Barta bounds for the 6hφ level of PH¹⁵⁺ at R = 0.6

An electron in ℝ³ has H = −½Δ − 15/r_A − 1/r_B in atomic units, with A and B fixed 0.6 apart. With ξ = (r_A+r_B)/0.6 and η = (r_B−r_A)/0.6, 6hφ is ρ³e^(3iφ)f(ξ)g(η), in cylindrical ρ and φ, where f has no node and g has 2 nodes. We enclose its energy E without any integral.

Bounds are rounded outwards (lower ones down, upper ones up). Gaps come from the printed bounds.

For E = −(50/9)p², 2r_Ar_B(H−E) acts on fg as the sum of
X = −(ξ²−1)∂² − 8ξ∂ + p²(ξ²−1) − 9.6ξ and Y = −(1−η²)∂² + 8η∂ + p²(1−η²) − 8.4η.
X's lowest eigenvalue α and Y's third β grow with p and cancel at 6hφ, so α + β ≥ 0 at some p proves E ≥ −(50/9)p². Barta's inequality, applied between the nodes, keeps them within the ranges of Xf/f and Yg/g for trial functions with the right numbers of nodes. These ratios have poles unless Xf and Yg vanish at the nodes.

From below, take p = 0.802, t = (ξ−1)/(ξ+1) in [0,1), and f = (ξ+1)^(1.99) e^(−0.802ξ)h(t). Then Xf/f has the term (1.604×5.99 − 9.6)ξ ≥ 0.00796, and the rest is −11.1520 − 9.9301t − [t(1−t)²h″ + (4 − 1.228t − 5.98t²)h′]/h. Put h = exp(∫v dt) with v = 1. That makes the rest
−15.1520 − 9.7021t + 7.98t² − t³,
whose turning and end values are −15.1520 at t = 0, −18.3762 at 0.70 and −17.8741 at 1. Adding the ξ term's 0.00796, α ≥ −18.369.
Put g = (η+0.2)(η−0.45)exp(∫v dη) with v ≈ 0.7093 + 0.0207η, which makes Yg vanish at −0.2 and 0.45. Then Yg/g = 0.6432 − 8.4η − 0.6432η² − (1−η²)(0.5238 + 0.0294η + 0.0004η²) + 8η(0.7093 + 0.0207η) − (−18.2818 − 2.8474η − 0.0829η²), the last bracket coming from differentiating the factor (η+0.2)(η−0.45). That is
18.4013 + 0.0922η + 0.1287η² + 0.0294η³ + 0.0004η⁴,
whose turning and end values are 18.4088 at η = −1, 18.3831 at −0.42 and 18.6520 at 1. So β ≥ 18.383, α + β ≥ 0.014, and E ≥ −(50/9)(0.802)² ≥ −3.574. Here and below, coefficients are shown rounded, but each step and value uses the exact ones.

From above, take p = 0.77, and f = (ξ+1)^(2.23) e^(−0.77ξ)h(t). Then Xf/f has the term (1.54×6.23 − 9.6)ξ ≤ −0.0058, and the rest is −12.354 − 11.663t − [t(1−t)²h″ + (4 − 0.62t − 6.46t²)h′]/h. Put h = exp(∫v dt) with v = 1.7. That makes the rest
−19.154 − 13.499t + 16.762t² − 2.89t³,
whose turning and end values are −19.154 at t = 0, −22.098 at 0.46 and −18.781 at 1. Adding the ξ term's −0.0058, α ≤ −18.78.
Put g = (η+0.2)(η−0.45)exp(∫v dη) with v ≈ 0.709 + 0.021η, which makes Yg vanish at −0.2 and 0.45. Then Yg/g = 0.593 − 8.4η − 0.593η² − (1−η²)(0.524 + 0.029η + 0.0004η²) + 8η(0.709 + 0.021η) − (−18.282 − 2.847η − 0.083η²)
= 18.351 + 0.092η + 0.179η² + 0.029η³ + 0.0004η⁴,
whose turning and end values are 18.409 at η = −1, 18.339 at −0.28 and 18.652 at 1. So β ≤ 18.66, α + β ≤ −0.12, and E ≤ −(50/9)(0.77)² ≤ −3.29.

At p = 0.802, α's floor −18.369 becomes −21.08 without the coefficient 1. At p = 0.802, β's floor 18.383 becomes 15.40 with the node −0.2 at −0.25, 9.66 with the node −0.2 at −0.15, 8.74 with the node 0.45 at 0.4 and 14.44 with the node 0.45 at 0.5. Without (ξ+1)^(1.99), Xf/f would fall like −3.184ξ and give no bound.

Tuning p, the nodes and the polynomials in the two exponents, of the listed degrees in t and η, gives these bounds on E. It starts from a fit to the finite-difference results below. The slack is how far the floors lie under α and β at the true p.
degrees | lower | upper | gap/(−E) | slack under α, β | time
0, 2 | −3.85 | −2.29 | 44% | 3, 0.004 | 70 ms
0, 3 | −3.85 | −2.29 | 44% | 3, 0.0003 | 90 ms
1, 4 | −3.56 | −3.35 | 5.9% | 0.03, 5×10⁻⁶ | 90 ms
1, 5 | −3.56 | −3.35 | 5.9% | 0.03, <10⁻⁶ | 0.1 s
2, 6 | −3.5567 | −3.5532 | 0.098% | 0.005, <10⁻⁶ | 0.1 s
3, 8 | −3.55615 | −3.55562 | 0.015% | 0.0002, <10⁻⁶ | 0.2 s
4, 10 | −3.556133 | −3.556110 | 0.00065% | 4×10⁻⁵, <10⁻⁶ | 0.5 s

Finite differences, uncertified, give E ≈ −3.55613 and α = −β ≈ −18.44, with g vanishing at η ≈ −0.202 and 0.448.